Confining the equilibrium size of ¹A₁′ in two electrons on six charges 2/3 (triangle with its midpoints)

Two electrons move in the continuum around fixed point charges: X(1), X(2) and X(3) form an equilateral triangle of side 2R, and X(4), X(5) and X(6) are the midpoints of the sides opposite them, in that order. In atomic units Ĥ = h₁ + h₂ + 1/r₁₂ + C/R, with h = −∇²/2 − (2/3)/r_X(1) − (2/3)/r_X(2) − (2/3)/r_X(3) − (2/3)/r_X(4) − (2/3)/r_X(5) − (2/3)/r_X(6). Here C/R is the centres' exact repulsion, so C is 9·(4/9)/1 + 3·(4/9)/1.732 + 3·(4/9)/2 ≈ 5.436. The point group is D3h, with X(1) at (1.15, 0, 0)R and X(4) at (−0.58, 0, 0)R and the others placed by symmetry. E(R) is the lowest level in ¹A₁′ (totally symmetric). Where is its minimum, with the shape held fixed?

Bounds are rounded outwards (lower ones down, upper ones up), C is rounded down in the bound for small R, and each chord's constant term comes from its rounded slope. Gaps and percentages come from the printed numbers, and the gaps are rounded up.

At each size, h is replaced by certified lower bounds on its levels, and 1/r₁₂ by the smaller (Q r₁₂ Q)⁻¹ on a set Q of orbital pairs. That is Bazley's lower bound on E, and it also gives a ρ below the next level. A normalized ψ of K correlated Gaussians gives the upper bound λ, with residual r = (Ĥ − λ)ψ. For a shift c that makes Ĥ + c positive, (Ĥ − E)(Ĥ − ρ)/(Ĥ + c) ≥ 0. This weighted form of Temple's inequality puts E within the gap μ(ρ + c)/(ρ − λ) of λ, for a certified μ ≥ ⟨r|(Ĥ + c)⁻¹|r⟩, rounded up far enough to cover the rounding of λ. An uncertified scan with a small basis locates the well and guides the choice of sizes. At R = 3.13, where ρ = −0.138 and c = 1.714:

K | λ | weighted gap
8 | −0.5043 | 0.00768·1.576/0.3663 ≤ 0.0331
16 | −0.50686 | 0.00184·1.576/0.36886 ≤ 0.00787
32 | −0.50748 | 0.000357·1.576/0.36948 ≤ 0.00153
64 | −0.507597 | 4.70×10⁻⁵·1.576/0.369597 ≤ 0.000201
128 | −0.5076120 | 5.27×10⁻⁶·1.576/0.3696120 ≤ 0.0000225

The well's lowest upper bound is U = −0.5076120, at R = 3.13. Other sizes, each with its own c, can do with fewer Gaussians where they lie well above that:

R | Bazley | ρ | K | λ | weighted gap | best lower bound L | seconds
1.3 | −0.1243 | 0.999 | 8 | −0.0990 | 0.00615·3.518/1.0980 ≤ 0.0198 | −0.1188 | 11
2.45 | −0.4985 | 0.018 | 32 | −0.48898 | 0.000292·1.81/0.50698 ≤ 0.00105 | −0.49003 | 13
2.97 | −0.5142 | −0.101 | 128 | −0.5068874 | 5.24×10⁻⁶·1.639/0.4058874 ≤ 0.0000212 | −0.5069086 | 67
3.09 | −0.5151 | −0.130 | 128 | −0.5075686 | 5.07×10⁻⁶·1.601/0.3775686 ≤ 0.0000215 | −0.5075901 | 67
3.13 | −0.5152 | −0.138 | 128 | −0.5076120 | 5.27×10⁻⁶·1.576/0.3696120 ≤ 0.0000225 | −0.5076345 | 75
3.17 | −0.5139 | −0.144 | 128 | −0.5075742 | 5.32×10⁻⁶·1.592/0.3635742 ≤ 0.0000233 | −0.5075975 | 75
3.27 | −0.5140 | −0.162 | 128 | −0.5071609 | 5.26×10⁻⁶·1.546/0.3451609 ≤ 0.0000236 | −0.5071845 | 65
3.7 | −0.5056 | −0.221 | 64 | −0.501641 | 5.48×10⁻⁵·1.5/0.280641 ≤ 0.000293 | −0.501934 | 22
5.5 | −0.4637 | −0.334 | 8 | −0.4579 | 0.00755·1.608/0.1239 ≤ 0.0980 | −0.4637 | 9.3
11 | −0.4207 | −0.396 | 8 | −0.4181 | 0.000788·2/0.0221 ≤ 0.0714 | −0.4207 | 13
23 | −0.4304 | −0.420 | 8 | −0.42987 | 0.000269·2.484/0.00987 ≤ 0.06770 | −0.4304 | 15

Scaling lengths by R turns R²Ĥ into a kinetic energy plus R times a fixed potential, so R²E is concave and lies above its chords. Between sizes a and b, R²(E − U) is therefore at least its own chord less |U|(R − a)(b − R). Give each size with L > U the reach w = R√((L − U)/|U|), rounded down. By Cauchy–Schwarz, E stays above U between two sizes whose reaches add up to more than the step between them:

R | L − U | w | w + next w, against the step
1.3 | 0.3888120 | 1.13 | 1.585 > 1.15
2.45 | 0.0175820 | 0.455 | 0.565 > 0.52
2.97 | 0.0007034 | 0.11 | 0.1302 > 0.12
3.09 | 0.0000219 | 0.0202 | —
3.13 | −0.0000225 | no reach | —
3.17 | 0.0000145 | 0.0169 | 0.1117 > 0.1
3.27 | 0.0004275 | 0.0948 | 0.4858 > 0.43
3.7 | 0.0056780 | 0.391 | 2.001 > 1.8
5.5 | 0.0439120 | 1.61 | 6.16 > 5.5
11 | 0.0869120 | 4.55 | 13.52 > 12
23 | 0.0772120 | 8.97 | —

For small R, uniting the centres and dropping the electrons' repulsion (1s², charge 4) gives E ≥ −16 + 5.4364/R, which is at least 2.12 up to R = 0.3. Its reach there is 0.682, and 1.812 > 1 joins it to R = 1.3. Over R ≤ 23, then, E is lowest between R = 3.09 and 3.17 (±1.3%), which proves a local minimum. The chords there, rounded down to R²E ≥ 4.9428616 − 3.1680850R and 5.0077064 − 3.1888022R, keep E above −0.507640 and −0.507641, so that minimum is in [−0.507641, −0.5076120]. E is at least −0.4207 at R = 11 and down to −0.42987 or less at 23, so a barrier separates the well from the latter size. Scaling a trial function of kinetic energy T from its own size a gives E(R) ≤ T(a/R)² + (λ − T)(a/R). That is weakest between R = 11 and 23, where T = 0.4239 and 0.4442, and keeps E below −0.367 all the way. So the barrier is between 0.0869120 and 0.140641 high. The minimum is between 0.0631675 and 0.063197 below separated centres with one 1s electron on a charge 2/3 and one 1s electron on another charge 2/3 (−2/9 − 2/9 = −4/9), a depth known to ±0.023%. Other ways of breaking up, or of changing shape, may lie lower. Bazley's bounds alone first exceed U at R = 2.45 and 3.7, going outwards.